The magnetization curve of the spin-(½, 1) Heisenberg ladder with unequal diagonals

Each cell n ∈ ℤ has spins aₙ and bₙ of lengths ½ and 1 (ħ = 1), and

H = H₀ − h Sᶻ_total, with H₀ = Σₙ [−aₙ·aₙ₊₁ − bₙ·bₙ₊₁ + 1.5 aₙ·bₙ + 2 aₙ·bₙ₊₁ + 0.5 bₙ·aₙ₊₁].

Bound M, the ground state's Sᶻ per cell, for h ≥ 0.

Bounds on energies, M and h are rounded outwards (lower ones down, upper ones up). Widths come from the printed bounds.

Let e(h) be the ground-state energy per cell. At h = 3, the translates of

K = −1.5 a₁·a₂ + 0.5 a₂·a₃ − b₁·b₂ + 0.25 a₁·b₁ + 1.25 a₂·b₂ + 2 a₁·b₂ − 0.25 b₁·a₂ + 0.75 b₂·a₃ − 1.5 aᶻ₁ − aᶻ₂ − 0.5 aᶻ₃ + 0.25 bᶻ₁ − 3.25 bᶻ₂

add up to H. The lowest sectors of K begin at −5.133 for total Sᶻ = −½ (18 states), −5.522 for ½ (18), −5.5382 for 3/2 (12) and −5.195 for 5/2 (5). So e(3) ≥ −5.539.

Below, L ≤ e comes in the same way from clusters of up to nine spins, with optimized weights. These are separate certificates, which are not printed, and L(3) = −5.415 improves on the bound from K. A matrix-product state with ⟨H₀⟩ ≤ ε and magnetization m (both rounded safely) gives e ≤ U = ε − hm, rounded up. Reversing all spins shows that M ≥ 0 for h > 0. A ground state at h is a trial state at h′, so (h′ − h)M ≤ U(h) − L(h′), and the best h′ on each side gives the last column. A cluster certificate proves M = 1.5 for h > 6.001.

h | ε | m | U | L | proved M
0 | −3.8806 | 0.5 | −3.8806 | −3.911 | within ±0.52
0.5 | −3.8806 | 0.5 | −4.1306 | −4.153 | 0.439 to 0.514
1 | −3.8806 | 0.5 | −4.3806 | −4.403 | 0.469 to 0.518
1.5 | −3.8806 | 0.5 | −4.6306 | −4.656 | 0.479 to 0.523
2 | −3.8806 | 0.5 | −4.8806 | −4.906 | 0.485 to 0.535
2.5 | −3.8806 | 0.5 | −5.1306 | −5.157 | 0.488 to 0.569
3 | −3.8806 | 0.5 | −5.3806 | −5.415 | 0.49 to 0.70
3.5 | −3.3209 | 0.673 | −5.6764 | −5.73 | 0.52 to 0.85
4 | −2.8075 | 0.8099 | −6.0471 | −6.099 | 0.63 to 0.97
4.5 | −2.2218 | 0.9477 | −6.4864 | −6.532 | 0.77 to 1.11
5 | −1.5426 | 1.0906 | −6.9956 | −7.041 | 0.92 to 1.23
5.5 | −0.7326 | 1.2448 | −7.579 | −7.608 | 1.07 to 1.35
6 | 0.75001 | 1.5 | −8.24999 | −8.25001 | 1.28 to 1.5
6.5 | 0.75 | 1.5 | −9 | −9 | 1.5

The trial energy −3.8806 − 0.5h exceeds L(0) by at most 0.0304 and L(3) by at most 0.0344, so 0.5 − 0.0304/h ≤ M ≤ 0.5 + 0.0344/(3 − h) in between. For 0.75 ≤ h ≤ 2.25, this keeps M within 0.459 to 0.546, where 1/2 is 1/3 of saturation. The trial state at h = 0 has, averaged over n, ⟨aᶻₙ⟩ = −0.353, ⟨bᶻₙ⟩ = 0.853, ⟨aₙ·aₙ₊₁⟩ = 0.222, ⟨bₙ·bₙ₊₁⟩ = 0.943, ⟨aₙ·bₙ⟩ = −0.668, ⟨aₙ·bₙ₊₁⟩ = −0.737 and ⟨bₙ·aₙ₊₁⟩ = −0.480.

At h = 1.5, the rows 0 and 3 give (−3.911 + 4.6306)/1.5 ≤ M ≤ (−4.6306 + 5.415)/1.5. That interval depends on the cluster (a run of sites in the order a₁, b₁, a₂, …) as follows.

best of up to three clusters of each length, by the sum of both L | L(0) | L(3) | M(1.5) | width, as a part of saturation | time
a₁…b₂ | −4.285 | −5.786 | 0.23 to 0.78 | 37% | 0.04 s
b₁…b₃ | −4.007 | −5.641 | 0.41 to 0.68 | 18% | 0.1 s
a₁…b₃ | −3.992 | −5.497 | 0.42 to 0.58 | 11% | 0.2 s
b₁…b₄ | −3.927 | −5.482 | 0.469 to 0.568 | 6.6% | 0.7 s
a₁…b₄ | −3.924 | −5.43 | 0.471 to 0.533 | 4.1% | 2 s
first table (up to 9 spins) | −3.911 | −5.415 | 0.479 to 0.523 | 2.9% | 5 s

The rounded table can't prove an exactly flat plateau, but it limits how wide one can be. A state of magnetization M has ⟨H₀⟩ ≥ L + hM for every row of the first table. To be a ground state it must lie at or below every trial energy, which is possible only between the fields listed here for chosen values of M.

M | ⟨H₀⟩ ≥ | lowest h | highest h
0 | −3.911 | 0 | (−3.8806 + 3.911)/0.5 ≤ 0.07
1/2 | −3.903 | 0 | (−3.3209 + 3.903)/(0.673 − 0.5) ≤ 3.37
1 | −2.032 | (−2.032 + 2.8075)/(1 − 0.8099) ≥ 4.07 | (−0.7326 + 2.032)/(1.2448 − 1) ≤ 5.31